Concavity in a coupling for the quantum Blume–Capel model on a tetrahedron

The bonds ⟨ij⟩ are 1–2, 1–3, 1–4, 2–3, 2–4, 3–4. For spins 1, H = Σ J SᵢᶻSⱼᶻ + Σ D (Sᵢᶻ)² − Σ h Sᵢˣ. Bound the lowest eigenvalue E(D) over the whole range given, and at its midpoint the ground-state mean O of dH/dD, which is Σ (Sᵢᶻ)².
  (a) J = 2; h = 4; −1 ≤ D ≤ 3
  (b) J = 1; h = 4; 2 ≤ D ≤ 6
  (c) J = −2; h = 4; −2 ≤ D ≤ 4

Bounds are rounded outwards (lower ones down, upper ones up). Percentages come from the rounded numbers as printed.

(a) To avoid roots, write each coefficient as ψ times √2 for every site with Sᶻ = 0. No off-diagonal element is positive, so by Perron–Frobenius some ground state is nonnegative and has every symmetry. Up to the site permutations (1 2 3 4) and (1 2), and flipping all spins, the amplitudes (with their weights) are ψ₁ on ↑↑↑↑ (2), ψ₂ on ↑↑↑0 (16), ψ₃ on ↑↑↑↓ (8), ψ₄ on ↑↑00 (48), ψ₅ on ↑↑0↓ (48), ψ₆ on ↑↑↓↓ (6), ψ₇ on ↑000 (64), ψ₈ on ↑00↓ (48), ψ₉ on 0000 (16). The weight w counts the configurations that share an amplitude, times 2 for each site with Sᶻ = 0. H is symmetric for the squared norm Σ wψ², and ⟨H⟩ = Σ wψ(Hψ)/Σ wψ². On the amplitudes, H acts as
  (Hψ)₁ = (12 + 4D)ψ₁ − 16ψ₂
  (Hψ)₂ = −2ψ₁ + (6 + 3D)ψ₂ − 2ψ₃ − 12ψ₄
  (Hψ)₃ = −4ψ₂ + 4Dψ₃ − 12ψ₅
  (Hψ)₄ = −4ψ₂ + (2 + 2D)ψ₄ − 4ψ₅ − 8ψ₇
  (Hψ)₅ = −2ψ₃ − 4ψ₄ + (−2 + 3D)ψ₅ − 2ψ₆ − 8ψ₈
  (Hψ)₆ = −16ψ₅ + (−4 + 4D)ψ₆
  (Hψ)₇ = −6ψ₄ + Dψ₇ − 6ψ₈ − 4ψ₉
  (Hψ)₈ = −8ψ₅ − 8ψ₇ + (−2 + 2D)ψ₈
  (Hψ)₉ = −16ψ₇

For any positive ψ, the lowest level is a weighted average of the entry-by-entry ratios Hψ/ψ, as the overlap of ψ with that nonnegative ground state shows. So the least ratio is a lower bound (Barta). Barta's bound at the two ends:
  at D = −1, ψ = (9, 15, 32, 19, 34, 50, 20, 29, 17) gives Hψ = (−168, −265, −596, −356, −642, −944, −376, −548, −320) and E ≥ −548/29 ≥ −18.90
  at D = 3, ψ = (6, 12, 14, 23, 23, 19, 38, 32, 54) gives Hψ = (−48, −136, −156, −260, −253, −216, −432, −360, −608) and E ≥ −216/19 ≥ −11.37
A minimum of linear functions is concave, so in between E lies above the chord through these bounds: E ≥ −17.0175 + 1.8825D.

The trial state (3, 5, 8, 8, 11, 12, 11, 12, 12) gives
  E ≤ [−264 − 7040 − 9728 − 52224 − 100320 − 16128 − 118272 − 115200 − 33792 + (72 + 1200 + 2048 + 6144 + 17424 + 3456 + 7744 + 13824)D]/(18 + 400 + 512 + 3072 + 5808 + 864 + 7744 + 6912 + 2304) = (−452968 + 51912D)/27634,
so −15.135 ≤ E(1) ≤ −14.51. The midpoint's ground state is a trial state at both ends, so E(midpoint ± s) ≤ E(midpoint) ± sO. Thus (−11.37 + 14.51)/2 ≤ O ≤ (−14.51 + 18.9)/2, or 1.570 ≤ O ≤ 2.195. Numerically (uncertified) E(1) ≈ −14.516 and O ≈ 1.881, so the range is 33% of |O|.

(b) Now
  (Hψ)₁ = (6 + 4D)ψ₁ − 16ψ₂
  (Hψ)₂ = −2ψ₁ + (3 + 3D)ψ₂ − 2ψ₃ − 12ψ₄
  (Hψ)₃ = −4ψ₂ + 4Dψ₃ − 12ψ₅
  (Hψ)₄ = −4ψ₂ + (1 + 2D)ψ₄ − 4ψ₅ − 8ψ₇
  (Hψ)₅ = −2ψ₃ − 4ψ₄ + (−1 + 3D)ψ₅ − 2ψ₆ − 8ψ₈
  (Hψ)₆ = −16ψ₅ + (−2 + 4D)ψ₆
  (Hψ)₇ = −6ψ₄ + Dψ₇ − 6ψ₈ − 4ψ₉
  (Hψ)₈ = −8ψ₅ − 8ψ₇ + (−1 + 2D)ψ₈
  (Hψ)₉ = −16ψ₇

Barta's bound at the two ends:
  at D = 2, ψ = (7, 11, 11, 16, 15, 13, 22, 19, 28) gives Hψ = (−78, −129, −136, −200, −189, −162, −278, −239, −352) and E ≥ −139/11 ≥ −12.64
  at D = 6, ψ = (3, 7, 5, 14, 9, 5, 29, 16, 57) gives Hψ = (−22, −37, −16, −114, −51, −34, −234, −128, −464) and E ≥ −57/7 ≥ −8.15
The chord gives E ≥ −14.885 + 1.1225D.

The trial state (1, 2, 2, 4, 3, 2, 7, 5, 11) gives
  E ≤ [−52 − 1536 − 704 − 13824 − 9648 − 624 − 43904 − 20400 − 19712 + (8 + 192 + 128 + 1536 + 1296 + 96 + 3136 + 2400)D]/(2 + 64 + 32 + 768 + 432 + 24 + 3136 + 1200 + 1936) = (−110404 + 8792D)/7594,
so −10.395 ≤ E(4) ≤ −9.9. The ends then give (−8.15 + 9.9)/2 ≤ O ≤ (−9.9 + 12.64)/2, or 0.875 ≤ O ≤ 1.370. Numerically E(4) ≈ −9.922 and O ≈ 1.119, so the range is 44% of |O|.

(c) Now
  (Hψ)₁ = (−12 + 4D)ψ₁ − 16ψ₂
  (Hψ)₂ = −2ψ₁ + (−6 + 3D)ψ₂ − 2ψ₃ − 12ψ₄
  (Hψ)₃ = −4ψ₂ + 4Dψ₃ − 12ψ₅
  (Hψ)₄ = −4ψ₂ + (−2 + 2D)ψ₄ − 4ψ₅ − 8ψ₇
  (Hψ)₅ = −2ψ₃ − 4ψ₄ + (2 + 3D)ψ₅ − 2ψ₆ − 8ψ₈
  (Hψ)₆ = −16ψ₅ + (4 + 4D)ψ₆
  (Hψ)₇ = −6ψ₄ + Dψ₇ − 6ψ₈ − 4ψ₉
  (Hψ)₈ = −8ψ₅ − 8ψ₇ + (2 + 2D)ψ₈
  (Hψ)₉ = −16ψ₇

Barta's bound at the two ends:
  at D = −2, ψ = (57, 16, 7, 6, 4, 4, 3, 3, 2) gives Hψ = (−1396, −392, −168, −140, −86, −80, −68, −62, −48) and E ≥ −49/2 = −24.5
  at D = 4, ψ = (30, 26, 10, 28, 13, 7, 37, 20, 59) gives Hψ = (−296, −260, −100, −284, −124, −68, −376, −200, −592) and E ≥ −376/37 ≥ −10.17
The chord gives E ≥ −19.724 + 2.388D, with its left end kept and its slope rounded down.

The trial state (15, 7, 3, 4, 2, 1, 3, 2, 3) gives
  E ≤ [−8760 − 14112 − 1248 − 13056 − 3456 − 168 − 9216 − 3456 − 2304 + (1800 + 2352 + 288 + 1536 + 576 + 24 + 576 + 384)D]/(450 + 784 + 72 + 768 + 192 + 6 + 576 + 192 + 144) = (−55776 + 7536D)/3184,
so −17.336 ≤ E(1) ≤ −15.15. The ends then give (−10.17 + 15.15)/3 ≤ O ≤ (−15.15 + 24.5)/3, or 1.660 ≤ O ≤ 3.117. Numerically E(1) ≈ −15.169 and O ≈ 2.343, so the range is 62% of |O|.